³³S in the d5/2–s1/2–d3/2 shell model with a surface delta force

³³S is modelled as eight protons and nine neutrons outside an inert ¹⁶O core, in the finite basis of the orbits 0d5/2, 1s1/2 and 0d3/2 at ε = 0, 0.9 and 5.1 MeV. They interact only through the surface delta force −4πA δ(Ω₁₂), with all radial integrals set to 1 and A = 0.8 MeV for pairs of isospin 0 and 0.7 MeV for isospin 1. Bound the ground-state energy E, the lowest of 13,029 levels.

After allowing for any numerical error, bounds are rounded outwards (lower ones down, upper ones up). Gaps come from the printed numbers, and each set of other percentages is rounded to sum to 100%, counting any unlisted rest.

Diagonal elements of the interaction V, in MeV:
d5/2–d5/2, J = 0…5: −2.10, −1.30, −0.48, −0.73, −0.20, −1.14
d5/2–s1/2, J = 2, 3: −0.64, −1.60 (T = 0) and −0.84, 0 (T = 1)
d5/2–d3/2, J = 1…4: −2.88, −1.14, −0.59, −1.14 (T = 0) and 0, −0.24, 0, −0.80 (T = 1)
s1/2–s1/2, J = 0, 1: −0.70, −0.80
s1/2–d3/2, J = 1, 2: −1.60, −0.96 (T = 0) and 0, −0.56 (T = 1)
d3/2–d3/2, J = 0…3: −1.40, −0.96, −0.28, −0.96
Between J = 0 pairs in d5/2, s1/2, d3/2, V ≈ [−2.10, −1.21, −1.71; −1.21, −0.70, −0.99; −1.71, −0.99, −1.40].

Average over all determinants of protons (d5/2)⁶ (s1/2)², neutrons (d5/2)⁶ (s1/2)² (d3/2)¹. Pair counts times means of the unrounded V, isospin 0 then 1, are 21·(−1.02857) + 45·(−0.42000) for d5/2–d5/2, 12·(−1.20000) + 36·(−0.35000) for d5/2–s1/2, 3·(−1.20000) + 9·(−0.35000) for d5/2–d3/2, 3·(−0.80000) + 3·(−0.70000) for s1/2–s1/2 and 1·(−1.20000) + 3·(−0.35000) for s1/2–d3/2. With Σε = 8.7, this centroid gives E ≤ −72.29.

H is the sum over 136 pairs of V + (ε₁ + ε₂)/16, whose lowest eigenvalues, with their (J, T), are at least −4.575 (1, 0), −3.988 (0, 1), −2.662 (3, 0) and −2.472 (2, 0). So E ≥ 136·(−4.575) ≥ −622.20. By Sasaki's bound one pair state holds at most (17 − 1)/2 = 8 pairs, so filling the multiplets gives E ≥ 24·(−4.575) + 24·(−3.988) + 56·(−2.662) + 32·(−2.472) ≥ −433.69.

Minimizing ⟨H⟩ over two-body density matrices that obey necessary conditions gives a lower bound. Coupled to good angular momentum, the matrix has 63 entries, with ⟨T²⟩ ≥ 3/4. D, Q and G require ⟨O†O⟩ ≥ 0 for O = aa, a†a† and a†a, and T1 and T2 require ⟨O†O + OO†⟩ ≥ 0 for a†a†a† and a†a†a, in blocks labelled by the rank and isospin of O. Where a row's optimum clearly violates a block not yet imposed, one is named.
conditions | blocks, largest size | E ≥ | gap | violated eigenvalue | time
D | 10, 5 | −565.83 | 18454% | G(2, 0): −11 | 40 ms
DQ | 20, 5 | −131.21 | 2115% | G(1, 0): −1.7 | 60 ms
DG | 22, 8 | −80.30 | 201% | Q(0, 1): −0.14 | 90 ms
DQG | 32, 8 | −79.20 | 160% | T2(3/2, 1/2): −0.12 | 90 ms
+T1 | 45, 22 | −79.16 | 158% | T2(3/2, 1/2): −0.096 | 0.2 s
+T2 | 60, 66 | −77.42 | 93% | – | 1 s
From above, Hartree–Fock (0.2 s) gives −72.41 and diagonalization (13,029 states, 2 s) gives −74.95. So −77.42 ≤ E ≤ −74.95 MeV, with the lower bound from the +T2 row, whose own certificate isn't printed. Gaps to that upper bound are shares of 2.66 MeV, the trial state's gain below the centroid.

In the trial state, the DQG certificate's squares make up its gap of 4.25 MeV (G 88%, Q 12%). Of its 12 G blocks, these matter most. Listed, from unrounded values, are the lowest eigenvalue at the DQ optimum, the MeV lost if the block is dropped, its squares' value in the trial state, and the main transitions in its leading square.
block | eigenvalue | loss | value | transitions
(1, 0) | −1.74 | 6.7 | 0.83 | 82% d5/2→d5/2, 11% d3/2→d3/2, 4% s1/2→s1/2
(1, 1) | −0.37 | 1.9 | 1.22 | 47% d3/2→d5/2, 26% d5/2→d5/2, 12% s1/2→s1/2
(2, 0) | −1.36 | 1.4 | 0.44 | 30% d3/2→d5/2, 28% d3/2→s1/2, 13% d5/2→s1/2
(2, 1) | −0.31 | 1.4 | 0.51 | 32% s1/2→d5/2, 25% d3/2→s1/2, 24% d3/2→d5/2
(3, 0) | −1.60 | 0.81 | 0.52 | 51% d5/2→d5/2, 29% d3/2→d5/2, 13% d3/2→d3/2
(3, 1) | −0.47 | 0.013 | 0.14 | 40% s1/2→d5/2, 29% d5/2→d5/2, 21% d5/2→s1/2
(0, 1) | −0.01 | 0.0088 | 0.03 | 81% d5/2→d5/2, 13% s1/2→s1/2, 6% d3/2→d3/2

The orbits' occupations (uncertified), and the number of pairs in the fullest J = 0 isotriplet, with I the total spin:
optimum | d5/2 | s1/2 | d3/2 | pairs | ⟨I²⟩
DQ | 9.30 | 3.06 | 4.64 | 14.55 | −169.7
DQG | 10.62 | 3.38 | 3.00 | 3.64 | 0.03
+T1 | 10.58 | 3.38 | 3.03 | 3.66 | 0.03
+T2 | 10.99 | 3.48 | 2.53 | 3.24 | 1.0
Hartree–Fock | 11.99 | 3.97 | 1.04 | 2.99 | 4.0
diagonalization | 11.51 | 3.70 | 1.79 | 3.07 | 3.8

With ⟨H⟩ ≤ −74.95 added, the last rung proves that the lowest state has, on average, 9.40 to 11.95 nucleons in d5/2, 2.17 to 4.00 in s1/2 and 1.18 to 4.46 in d3/2.